Squares of differential operators for a quartic dispersion

(a) On the line, with p = −i d/dx, let H = p⁴ + (1/2)px²p + 2x⁴ − 6x². Enclose E₀, the infimum of ⟨H⟩.
(b) As in (a), with H = p⁴ + 2px²p + 2x⁴ − 6x².
(c) As in (a), with H = p⁴ + 3px²p + 2x⁴ − 6x².

Bounds are rounded outwards (lower ones down, upper ones up). Gaps and percentages come from the rounded numbers as printed.

(a) H is real, so take ψ real. Products are reduced by parts: ∫fψψ′ = −½∫f′ψ², ∫fψ′ψ″ = −½∫f′ψ′² and ∫fψψ″ = ∫(½f″ψ² − fψ′²).

The squares
  ‖ψ″ − (1/4)x²ψ + (1/2)ψ‖² = ⟨p⁴ + (1/2)px²p − p² + (1/16)x⁴ − (1/4)x² − 1/4⟩
  (31/16)‖x²ψ − (238/155)ψ‖² = ⟨(31/16)x⁴ − (119/20)x² + 14161/3100⟩
  ‖ψ′ + (2/5)xψ‖² = ⟨p² + (4/25)x² − 2/5⟩
  (1/25)‖xψ‖² = ⟨(1/25)x²⟩
add up to ⟨H + 6073/1550⟩, so E₀ ≥ −6073/1550 > −3.919.

Mixing xψ′ into the squares does better:
  ‖ψ″ + (7/5)x²ψ + (9/5)xψ′ + (1/4)ψ‖² = ⟨p⁴ + (11/25)px²p − (23/10)p² + (49/25)x⁴ − (343/50)x² + 193/80⟩
  (1/25)‖x²ψ + (3/4)xψ′ − (5/4)ψ‖² = ⟨(9/400)px²p + (1/25)x⁴ − (19/100)x² + 1/10⟩
  (3/80)‖xψ′ + ψ‖² = ⟨(3/80)px²p⟩
  (23/10)‖ψ′ + (31/46)xψ‖² = ⟨(23/10)p² + (961/920)x² − 31/20⟩
  (1/184)‖xψ‖² = ⟨(1/184)x²⟩
These add up to ⟨H + 77/80⟩, so E₀ ≥ −77/80 > −0.963.

The state e^(−3x²/8) has ⟨p⁴⟩ = 27/64, ⟨px²p⟩ = 3/4, ⟨x⁴⟩ = 4/3 and ⟨x²⟩ = 2/3, so E₀ ≤ 27/64 + 3/8 + 8/3 − 4 = −103/192 < −0.536.

The state (1 + x²/2)e^(−5x²/8) has ⟨p⁴⟩ = 525/1216, ⟨px²p⟩ = 69/76, ⟨x⁴⟩ = 132/95 and ⟨x²⟩ = 14/19, so E₀ ≤ 525/1216 + 69/152 + 264/95 − 84/19 = −4599/6080 < −0.756.

So −0.963 ≤ E₀ ≤ −0.756, a gap of 6.0% of the height above the least value of H's Weyl symbol (3.45). Numerically (uncertified) E₀ ≈ −0.8038. On the same scale the lower bounds −3.919 and −0.963 miss it by 90% and 4.6%, and the upper bounds −0.536 and −0.756 by 7.8% and 1.4%.

(b) The squares
  ‖ψ″ − x²ψ + (7/4)ψ‖² = ⟨p⁴ + 2px²p − (7/2)p² + x⁴ − (7/2)x² + 17/16⟩
  ‖x²ψ − (3/2)ψ‖² = ⟨x⁴ − 3x² + 9/4⟩
  (7/2)‖ψ′ + (5/14)xψ‖² = ⟨(7/2)p² + (25/56)x² − 5/4⟩
  (3/56)‖xψ‖² = ⟨(3/56)x²⟩
add up to ⟨H + 33/16⟩, so E₀ ≥ −33/16 > −2.063.

Mixing xψ′ into the squares does better:
  ‖ψ″ + (7/5)x²ψ + (54/25)xψ′ + (13/25)ψ‖² = ⟨p⁴ + (1166/625)px²p − (16/5)p² + (49/25)x⁴ − (952/125)x² + 1217/625⟩
  (1/25)‖x²ψ + (7/5)xψ′ − (1/5)ψ‖² = ⟨(49/625)px²p + (1/25)x⁴ − (23/125)x² + 8/625⟩
  (7/125)‖xψ′ + (6/7)ψ‖² = ⟨(7/125)px²p − 6/875⟩
  (16/5)‖ψ′ + (3/4)xψ‖² = ⟨(16/5)p² + (9/5)x² − 12/5⟩
These add up to ⟨H − 391/875⟩, so E₀ ≥ 391/875 > 0.446.

The state e^(−3x²/8) has ⟨p⁴⟩ = 27/64, ⟨px²p⟩ = 3/4, ⟨x⁴⟩ = 4/3 and ⟨x²⟩ = 2/3, so E₀ ≤ 27/64 + 3/2 + 8/3 − 4 = 113/192 < 0.589.

So 0.446 ≤ E₀ ≤ 0.589, a gap of 3.6% of the height above the least value of H's Weyl symbol (4.01). Numerically (uncertified) E₀ ≈ 0.5149. On the same scale the lower bounds −2.063 and 0.446 miss it by 64% and 1.7%, and the upper by 1.8%.

(c) The squares
  ‖ψ″ − (11/8)x²ψ + (9/4)ψ‖² = ⟨p⁴ + (11/4)px²p − (9/2)p² + (121/64)x⁴ − (99/16)x² + 37/16⟩
  (7/64)‖x²ψ − (10/7)ψ‖² = ⟨(7/64)x⁴ − (5/16)x² + 25/112⟩
  (1/4)‖xψ′‖² = ⟨(1/4)px²p⟩
  (9/2)‖ψ′ + (1/3)xψ‖² = ⟨(9/2)p² + (1/2)x² − 3/2⟩
add up to ⟨H + 29/28⟩, so E₀ ≥ −29/28 > −1.036.

Mixing xψ′ into the squares does better:
  ‖ψ″ + (4/3)x²ψ + (7/3)xψ′ + (2/3)ψ‖² = ⟨p⁴ + (25/9)px²p − (11/3)p² + (16/9)x⁴ − (68/9)x² + 14/9⟩
  (2/9)‖x²ψ + xψ′ − (1/4)ψ‖² = ⟨(2/9)px²p + (2/9)x⁴ − (7/9)x² + 5/72⟩
  (11/3)‖ψ′ + (17/22)xψ‖² = ⟨(11/3)p² + (289/132)x² − 17/6⟩
  (19/132)‖xψ‖² = ⟨(19/132)x²⟩
These add up to ⟨H − 29/24⟩, so E₀ ≥ 29/24 > 1.208.

The state e^(−3x²/8) has ⟨p⁴⟩ = 27/64, ⟨px²p⟩ = 3/4, ⟨x⁴⟩ = 4/3 and ⟨x²⟩ = 2/3, so E₀ ≤ 27/64 + 9/4 + 8/3 − 4 = 257/192 < 1.339.

So 1.208 ≤ E₀ ≤ 1.339, a gap of 3.0% of the height above the least value of H's Weyl symbol (4.31). Numerically (uncertified) E₀ ≈ 1.3137. On the same scale the lower bounds −1.036 and 1.208 miss it by 55% and 2.5%, and the upper by 0.59%.